Rydberg blockade on a ring of 9, at detuning Δ = 0

9 atoms are numbered around a ring, and neighbours are blockaded. No such pair may be doubly excited. In units of half the Rabi frequency, H = −Σ σˣᵢ − Δk on the allowed configurations, where k counts excited atoms and Δ = 0. Bound the lowest energy E₀.

Bounds, including those on Hψ/ψ, ⟨k⟩ and the cliques' levels, are rounded outwards (lower ones down, upper ones up). Widths come from the printed bounds.

Keeping the blockade only inside the cliques {1,2}, {3,4}, {5,6}, {7,8}, {9} enlarges the space, which can only lower the energy. Each clique is then a superatom whose drive grows as √size, with lowest level −√2 > −1.415 and −√1 = −1, so E₀ ≥ −4×1.415 − 1 = −6.66.

Off-diagonal elements are ≤ 0, so E₀ ≥ min Hψ/ψ for any ψ > 0 (Barta). The N(k) configurations with k excitations leave at most F(k) atoms free to be excited. Take ψ = 0.67ᵏ. Then Hψ/ψ (last column) is lowest for an excited set that leaves the most free:
k | N | such a set | its free atoms | F | −k/0.67 − 0.67F ≥
0 | 1 | {} | {1…9} | 9 | −6.03
1 | 9 | {1} | {3…8} | 6 | −5.52
2 | 27 | {1,3} | {5,6,7,8} | 4 | −5.67
3 | 30 | {1,3,5} | {7,8} | 2 | −5.82
4 | 9 | {1,3,5,7} | {} | 0 | −5.98
So this ψ gives E₀ ≥ −6.03. From above, ψ = 0.65ᵏ weights the rows by N×0.4225ᵏ ≈ 1, 3.80, 4.82, 2.26, 0.287. The unrounded weights give ⟨k⟩ ≥ 1.756, so E₀ ≤ −(2/0.65)⟨k⟩ ≤ −5.40.

Now let ψ be any function of k. Barta gives E₀ ≥ −5.71 if every ratio r(k) = ψ(k+1)/ψ(k) has F(k)r(k) ≤ 5.71 − k/r(k−1). Rounding each down:
  r(0) = 5.71/9 → 0.634
  r(1) = (5.71 − 1/0.634)/6 → 0.688
  r(2) = (5.71 − 2/0.688)/4 → 0.7
  r(3) = (5.71 − 3/0.7)/2 → 0.712
and finally 5.71 − 4/0.712 ≈ 0.092 ≥ 0. This is a tridiagonal eigenproblem with squared off-diagonals (k+1)F(k) = 9, 12, 12, 8. Rayleigh's upper bound replaces F(k) by its mean (k+1)N(k+1)/N(k), giving 9, 2²×27/9 ≈ 12.0, 3²×30/27 ≈ 10.0, 4²×9/30 ≈ 4.80.

Barta's and Rayleigh's bounds, each optimized separately, with parameters counted after symmetry and widths relative to the 5.4307 that driving provably gains:
  ψ(k), from the two tridiagonal eigenvalues (4 parameters): [−5.7018, −5.4115], 5.3%
  × a factor per free atom (5 parameters): [−5.4787, −5.4296], 0.90%
  eigenvector (all 76 configurations): [−5.4308, −5.4307]

Eigenvectors also give E₀ ≥ −5.0125 at Δ = −0.25 and −5.8923 at 0.25. By concavity in Δ, the ground state's ⟨k⟩ lies between 4(5.4307 − 5.0125) = 1.6728 and 4(5.8923 − 5.4307) = 1.8464.